Bound states of a waveguide dead end with one lead

· A · · · · ·
· B C D · E ·
· · · F G H I
· J K L · · ·
M N · O → · ·

A to O are unit squares. The arrow continues its row or column to infinity. With hard walls, bound the eigenvalues λₙ of −∇² below the continuum.

Bounds are rounded outwards (lower ones down, upper ones up). Gaps and binding energies come from the printed numbers.

The lead is 1 wide, so the continuum's edge is π² = 9.869604. Cutting off the lead and separating these pieces, with Neumann conditions on all sides that aren't entirely wall, can only lower any level that lies below the edge:

piece | size | hard on | levels/π²
AB | 1×2 | left, bottom, top | (1/2)² + (1/2)² = 1/2; too high: (1/2)² + 1 = 5/4
C, G, K | 1×1 | bottom, top | too high: 0 + 1 = 1
DFLO | 1×4 | bottom, top | 0 + (1/4)² = 1/16; 0 + (1/2)² = 1/4; 0 + (3/4)² = 9/16; too high: 0 + 1 = 1
EH, JN | 1×2 | bottom, top | 0 + (1/2)² = 1/4; too high: 0 + 1 = 1
I | 1×1 | right, bottom, top | too high: (1/2)² + 1 = 5/4
M | 1×1 | left, bottom, top | too high: (1/2)² + 1 = 5/4

With six values below 1, at most six levels lie there. Hard walls around DFLO give 17/16, too high to show binding.

Cut each lead off. A hard wall at the cut raises the levels. A Robin wall with the coefficient κ = √(t − ε), where t is that lead's threshold, can only lower any level that lies below the energy ε. With ε at the edge, finite elements (Lehmann–Goerisch from below, Ritz from above) bracket the count:

lead kept, in widths | Robin levels ≥ | hard levels ≤ | count | time
0 | 6.784, 7.899, 8.327, 8.638, 9.386, 10.44 | 7.094, 8.129, 8.523, 8.976, 9.591, 11.35 | 5 | 0.6 s
1/2 | 6.973, 8.043, 8.424, 8.707, 9.415, 10.35 | 7.016, 8.089, 8.483, 8.822, 9.500, 11.15 | 5 | 0.6 s
3/2 | 6.993, 8.066, 8.452, 8.747, 9.435, 10.17 | 6.997, 8.071, 8.459, 8.764, 9.459, 10.63 | 5 | 0.7 s

Putting ε at each level gives the lower bounds below, and trial tails that decay at the rate κ give the upper ones. Binding is the edge minus the upper bound.

n | κ | lower | upper | binding/edge | gap/binding
1 | 1.695 | 6.99508 | 6.99544 | 29.1% | 0.013%
2 | 1.341 | 8.06843 | 8.06858 | 18.2% | 0.0083%
3 | 1.188 | 8.45593 | 8.45613 | 14.3% | 0.014%
4 | 1.055 | 8.75563 | 8.75587 | 11.3% | 0.022%
5 | 0.6501 | 9.44635 | 9.44678 | 4.28% | 0.10%

So exactly five levels lie below the edge. The maps give the trial probabilities in percent (uncertified), with the sign of ψ, or ± where both signs matter.

n = 1, with 1% in the lead:
 · <1  ·  ·  ·  ·  ·
 · <1  1  7  · <1  ·
 ·  ·  · 34  7  2 <1
 ·  1  7 33  ·  ·  ·
<1 <1  ·  7  ·  ·  ·

n = 2, with 1% in the lead:
  ·  <1   ·   ·   ·   ·   ·
  ·  <1  <1  +1   · +11   ·
  ·   ·   ·  +2 +11 +49  +6
  ·  −2  −3  −8   ·   ·   ·
 <1  −1   ·  −5   ·   ·   ·

n = 3, with 2% in the lead:
  ·  <1   ·   ·   ·   ·   ·
  ·  −2  −6 −14   ·  +3   ·
  ·   ·   · −14  ±2 +14  +2
  · +12  +7  +5   ·   ·   ·
 +2 +10   ·  +5   ·   ·   ·

n = 4, with 4% in the lead:
  ·  <1   ·   ·   ·   ·   ·
  ·  +2  +3  +5   ·  <1   ·
  ·   ·   ·  +3  <1  −1  <1
  · +27  ±4  −7   ·   ·   ·
 +6 +29   ·  −9   ·   ·   ·

n = 5, with 4% in the lead:
  · +13   ·   ·   ·   ·   ·
  · +45 +22  ±1   ·  <1   ·
  ·   ·   ·  −6  −2  +1  <1
  ·  <1  <1  ±1   ·   ·   ·
 <1  <1   ·  +5   ·   ·   ·